Bounds on the hydrogen-migration energies of HBCl⁺

HBCl⁺ lies in the yz plane, with z pointing from B to Cl and H on the +y side. The geometries, and the symmetries whose lowest states are wanted, are (each labelled in its own group):
∠HBCl | B–H | B–Cl | state | configuration
50° | 1.73 Å | 1.84 Å | ¹A′ in Cs | 6a′² 7a′² 8a′² 2a″² 9a′²
70° | 1.31 Å | 1.72 Å | ¹A′ in Cs | 6a′² 7a′² 8a′² 2a″² 9a′²
90° | 1.24 Å | 1.66 Å | ¹A′ in Cs | 6a′² 7a′² 8a′² 2a″² 9a′²
180° | 1.19 Å | 1.60 Å | ¹A₁ in C₂v | 5σ² 6σ² 7σ² 2π⁴

At each geometry Ĥ is the Coulomb Hamiltonian of 10 electrons (12 more are frozen) in 9 orbitals: the highest occupied orbitals of restricted Hartree–Fock in cc-pVTZ, and the virtual combinations that complete the STO-3G space by largest overlap. Its rounded integrals define a finite-basis problem, not the continuum one. Bound the energy differences, in mEh, from k Lanczos steps on each Hartree–Fock (HF) determinant. Bounds are rounded outwards. Widths are taken from the printed bounds; other table entries, intermediate steps and diagnostics use unrounded values.

As exceptions, Ritz differences, bounds on differences and percentages based on them come from bounds that are already rounded. The percentage after “at least” is rounded down.

Count each spectrum from its own HF energy (−484.492 Eh at 180°), so that the first Lanczos element is a₁ = 0. Later diagonal elements are a_k, and off-diagonal ones b_k. β is the second level rounded down, proved by an untimed Cholesky factorization of the whole matrix with its lowest state lifted. Percentages are the largest uncertified weights of excitations.
∠HBCl | HF energy | states | second level | β | largest part of b₁² | b₁ | a₂ | b₂
50° | 177.91474 | 2744 | 85% 9a′ → 10a′ | 98 | 6.6% 9a′² → 3a″² | 279.27 | 1253.24 | 736.59
70° | 183.18258 | 2744 | 80% 9a′ → 10a′ | 46 | 9.4% 8a′ 9a′ → 10a′ 11a′ | 317.03 | 1455.22 | 867.07
90° | 120.85512 | 2744 | 78% 9a′ → 10a′ | 86 | 8.5% 8a′ 9a′ → 10a′ 11a′ | 313.69 | 1573.63 | 847.18
180° | 0 | 1436 | 91% 2π → 3π | 255 | 14% 6σ 7σ → 8σ 9σ | 304.95 | 1774.09 | 773.90

The lowest Ritz value U is an upper bound, and Temple's U − σ²/(β − U) a lower one. Lehmann's, the best from the same moments, is the lowest level after adding the diagonal element that makes β an eigenvalue. Take k = 2. At 180°, U = 1774.09/2 − √(1774.09²/4 + 304.95²) ≈ −50.95, with the residual σ = 773.90×50.95/√(304.95² + 50.95²) = 127.53, so Temple gives −50.95 − 127.53²/305.95 ≈ −104.2. Lehmann's extra element is 255 + 773.90²/(1774.09 − 255 + 304.95²/255) = 572.9, which gives −95.6. At 50°, U = 1253.24/2 − √(1253.24²/4 + 279.27²) ≈ −59.42, with the residual σ = 736.59×59.42/√(279.27² + 59.42²) = 153.29, so Temple gives −59.42 − 153.29²/157.42 ≈ −208.7. Lehmann's extra element is 98 + 736.59²/(1253.24 − 98 + 279.27²/98) = 376.1, which gives −175.4.

To enclose the difference between 50° and 180° (uncertified, 159.6), start from that of the HF energies, add a bound on the first one's correlation energy, and subtract the opposite bound on the second's. The correlation energies shown use Lehmann's bound:
k | ms | correlation, 180° | correlation, 50° | Ritz difference (no bound) | Temple | Lehmann | width/difference
1 | 11 | [−364.7, 0] | [−795.9, 0] | 177.9 | [−618.0, 542.7] | [−618.0, 542.7] | 7.3
2 | 21 | [−95.6, −50.9] | [−175.4, −59.4] | 169.4 | [20.1, 222.8] | [53.4, 214.2] | 1.0
3 | 32 | [−69.0, −57.0] | [−109.6, −71.4] | 163.51 | [101.3, 181.0] | [125.3, 175.6] | 0.32
4 | 44 | [−63.6, −58.9] | [−92.1, −75.6] | 161.21 | [128.7, 170.1] | [144.7, 166.0] | 0.13
6 | 65 | [−61.4, −60.2] | [−82.3, −78.3] | 159.81 | [151.0, 163.1] | [155.8, 161.1] | 0.033
8 | 87 | [−61.01, −60.68] | [−80.0, −78.8] | 159.79 | [157.09, 161.10] | [158.59, 160.13] | 0.0096
10 | 110 | [−60.883, −60.794] | [−79.32, −79.04] | 159.67 | [159.078, 159.904] | [159.388, 159.758] | 0.0023

Against the uncertified −60.83 and −79.11, the printed upper bounds at k = 4 are off by 1.93 and 3.51, which cancel to 1.58 in their difference. In the enclosure they add, along with Lehmann's 2.77 and 12.99, to 21.2 before its own rounding. The first row to prove that 50° lies above 180° is k = 2. Correlation within this space lowers the difference by at least 10%.

∠HBCl | largest weights (uncertified) | correlation, k = 10 | above 180° | kJ/mol | CCSD(T), kJ/mol
50° | 90% RHF and 2.1% 9a′² → 3a″² | [−79.32, −79.04] | [159.388, 159.758] | [418.47, 419.45] | 408.1
70° | 88% RHF and 3.7% 9a′² → 10a′² | [−93.8, −92.3] | [150.176, 151.766] | [394.2, 398.5] | 382
90° | 90% RHF and 1.6% 9a′² → 10a′² | [−80.87, −80.04] | [100.779, 101.699] | [264.5, 267.1] | 259.1
180° | 95% RHF and 1.1% 2π² → 3π² | [−60.883, −60.794] | 0 | 0 | 0

No other symmetry of the same spin in this space falls below these bounds. So in this model any path from 180° through the 50° geometry climbs at least 418.47 kJ/mol; other paths are not bounded. The last column, uncertified, correlates the valence electrons in all of cc-pVTZ. It puts 50° 2.6% below the middle of its interval.